Three lower bounds compared for a sum of exponentials

(a) A particle in three dimensions has H = −∇² + V with V = −36e^(−r) − 6e^(−3r) (ħ²/2m = 1). E₀ is its lowest energy. Bound E₀ by a solvable potential, by a factorization and by Temple's inequality.
(b) As in (a), with V = −36e^(−r) − 10e^(−3r).

Bounds are rounded outwards (lower ones down, upper ones up), and energy variances are rounded up. Gaps, percentages and ratios of misses come from the rounded numbers as printed.

(a) The ground state has no node, so work among s states. On u = rψ, with u(0) = 0, H acts as −u″ + Vu. Put z = 1 − e^(−r) ∈ (0, 1), so that z′ = 1 − z and V = −42 + 54z − 18z² + 6z³.

The Hulthén potential V₀ = −5/z has levels eₙ = −(5 + (n + 1)²)²/(2n + 2)² while (n + 1)² < 5, and a continuum from −5. Since
  z(V − V₀ + 54/5) = 5 − 156z/5 + 54z² − 18z³ + 6z⁴ = 6(z² − 3z/2 + 3/8)² + 36(z − 163/480)² + 31/6400 ≥ 0
min–max gives E₀ ≥ −9 − 54/5 = −99/5.

For real W(r), integrating ‖u′ + Wu‖² by parts gives H = A†A + U, with A = d/dr + W and U = V + W′ − W² (it is enough to treat u that vanish near r = 0). As A†A ≥ 0, E₀ ≥ inf U, and a number lies under U if the difference can be written with no negative term. With W = a/z + bz + kz², U = −(a² + a)/z² + a/z − 2ab + b − 42 + (−2ak − b + 2k + 54)z − (b² + 2k + 18)z² + (6 − 2bk)z³ − k²z⁴, and inf U is largest near a = −0.905, b = 8.93 and k = −5.06. For W = −9/(10z) + 89z/10 − 5z²,
  W′ = 9/(10z²) − 9/(10z) + 89/10 − 189z/10 + 10z² and W² = 81/(100z²) − 801/50 + 9z + 7921z²/100 − 89z³ + 25z⁴
  U = 9/(100z²) − 9/(10z) − 427/25 + 261z/10 − 8721z²/100 + 95z³ − 25z⁴
  z²(U + 17) = 9/100 − 9z/10 − 2z²/25 + 261z³/10 − 8721z⁴/100 + 95z⁵ − 25z⁶ = (z − 1/6)²[(z − 1/2)²[z(185/3 − 25z) + 829/100] + 2(z − 446/675)² + 17383/455625] + (63/2000)(z − 77/162)² ≥ 0
so E₀ ≥ −17.

Let E₁ be the bottom of the rest of the spectrum in this sector. The Hulthén potential V₀ = −11/z has levels eₙ = −(11 + (n + 1)²)²/(2n + 2)² while (n + 1)² < 11, and a continuum from −11. Since
  z(V − V₀ − 16/5) = 11 − 226z/5 + 54z² − 18z³ + 6z⁴ = (z − 1/2)²[6(z − 1)² + 28/5] + (289/10)(z − 9/17)² ≥ 0
min–max gives E₁ ≥ −225/16 + 16/5 = −869/80 > −11. If E₁ ≥ ρ, then (H − E₀)(H − ρ) ≥ 0, so a state of mean energy η < ρ and variance σ² gives Temple's bounds η − σ²/(ρ − η) ≤ E₀ ≤ η.

For u = (1 + 4z)φ with φ = z e^(−3r), (H + 17)u = (−1/z + 31 − 146z + 198z² − 66z³ + 24z⁴)φ. Averaging over the normalized φ², ⟨zⁿ⁺¹⟩/⟨zⁿ⟩ = (n + 3)/(n + 9), so ⟨1/z²⟩ = 28, ⟨1/z⟩ = 4, ⟨z⟩ = 1/3, ⟨z²⟩ = 2/15, ⟨z³⟩ = 2/33, ⟨z⁴⟩ = 1/33, ⟨z⁵⟩ = 7/429, ⟨z⁶⟩ = 4/429, ⟨z⁷⟩ = 4/715 and ⟨z⁸⟩ = 1/286. Then
  ‖u‖² = ⟨1 + 8z + 16z²⟩ = 1 + 8/3 + 32/15 = 29/5
  (u, (H + 17)u) = ⟨−1/z + 27 − 22z − 386z² + 726z³ − 240z⁴ + 96z⁵⟩ = −4 + 27 − 22/3 − 772/15 + 44 − 80/11 + 224/143 = 1783/715
  ‖(H + 17)u‖² = ⟨1/z² − 62/z + 1253 − 9448z + 33724z² − 61956z³ + 59964z⁴ − 33144z⁵ + 13860z⁶ − 3168z⁷ + 576z⁸⟩ = 28 − 248 + 1253 − 9448/3 + 67448/15 − 41304/11 + 19988/11 − 77336/143 + 1680/13 − 1152/65 + 288/143 = 981/65
so η = −17 + (1783/715)/(29/5) = −68716/4147 and σ² = (981/65)/(29/5) − (1783/4147)² < 2.42. Thus E₀ ≥ −68716/4147 − 2.42/(−11 + 68716/4147) > −17.01.

So −17.00 ≤ E₀ ≤ −16.57, a gap of 2.6% of the binding energy. Numerically (uncertified) E₀ ≈ −16.623. On the same scale the lower bounds −19.80, −17.00 and −17.01 miss it by 19%, 2.3% and 2.3%, and the upper by 0.32%.

(b) Put z = 1 − e^(−r) ∈ (0, 1), so that z′ = 1 − z and V = −46 + 66z − 30z² + 10z³.

The Hulthén potential V₀ = −5/z has levels eₙ = −(5 + (n + 1)²)²/(2n + 2)² while (n + 1)² < 5, and a continuum from −5. Since
  z(V − V₀ + 49/4) = 5 − 135z/4 + 66z² − 30z³ + 10z⁴ = 10(z² − 3z/2 + 3/8)² + 36(z − 5/16)² + 5/64 ≥ 0
min–max gives E₀ ≥ −9 − 49/4 = −85/4.

With W = a/z + bz + kz², U = −(a² + a)/z² + a/z − 2ab + b − 46 + (−2ak − b + 2k + 66)z − (b² + 2k + 30)z² + (10 − 2bk)z³ − k²z⁴, and inf U is largest near a = −0.903, b = 9.73 and k = −6.05. For W = −9/(10z) + 97z/10 − 6z²,
  W′ = 9/(10z²) − 9/(10z) + 97/10 − 217z/10 + 12z² and W² = 81/(100z²) − 873/50 + 54z/5 + 9409z²/100 − 582z³/5 + 36z⁴
  U = 9/(100z²) − 9/(10z) − 471/25 + 67z/2 − 11209z²/100 + 632z³/5 − 36z⁴
  z²(U + 901/50) = 9/100 − 9z/10 − 41z²/50 + 67z³/2 − 11209z⁴/100 + 632z⁵/5 − 36z⁶ = (z − 1/6)²[z(z − 1/2)²(392/5 − 36z) + (4333/300)(z − 4079/8666)² + 7279/935928] + 349/388800 + z/405 ≥ 0
so E₀ ≥ −901/50 = −18.02.

The Hulthén potential V₀ = −11/z has levels eₙ = −(11 + (n + 1)²)²/(2n + 2)² while (n + 1)² < 11, and a continuum from −11. Since
  z(V − V₀ − 5/2) = 11 − 97z/2 + 66z² − 30z³ + 10z⁴ = (z − 1/2)²[10(z − 1)² + 67/2] + 1/8 ≥ 0
min–max gives E₁ ≥ −225/16 + 5/2 = −185/16 > −35/3.

For u = φ = z e^(−3r/2), (H + 209/4)u = (4/z + 66z − 30z² + 10z³)φ. Averaging over the normalized φ², ⟨zⁿ⁺¹⟩/⟨zⁿ⟩ = (n + 3)/(n + 6), so ⟨1/z²⟩ = 10, ⟨1/z⟩ = 5/2, ⟨z⟩ = 1/2, ⟨z²⟩ = 2/7, ⟨z³⟩ = 5/28, ⟨z⁴⟩ = 5/42, ⟨z⁵⟩ = 1/12 and ⟨z⁶⟩ = 2/33. Then
  (u, (H + 209/4)u) = ⟨4/z + 66z − 30z² + 10z³⟩ = 10 + 33 − 60/7 + 25/14 = 507/14
  ‖(H + 209/4)u‖² = ⟨16/z² + 528 − 240z + 4436z² − 3960z³ + 2220z⁴ − 600z⁵ + 100z⁶⟩ = 160 + 528 − 120 + 8872/7 − 4950/7 + 1850/7 − 50 + 200/33 = 311534/231
so η = −209/4 + 507/14 = −449/28 and σ² = 311534/231 − (507/14)² < 37.2. Thus E₀ ≥ −449/28 − 37.2/(−35/3 + 449/28) > −24.56.

So −18.02 ≤ E₀ ≤ −16.03, a gap of 11% of the binding energy. Numerically (uncertified) E₀ ≈ −17.623. On the same scale the lower bounds −21.25, −18.02 and −24.56 miss it by 21%, 2.3% and 39%, and the upper by 9.0%. Here the factorization comes 3.627/0.397 ≈ 9.1 times closer than the solvable potential.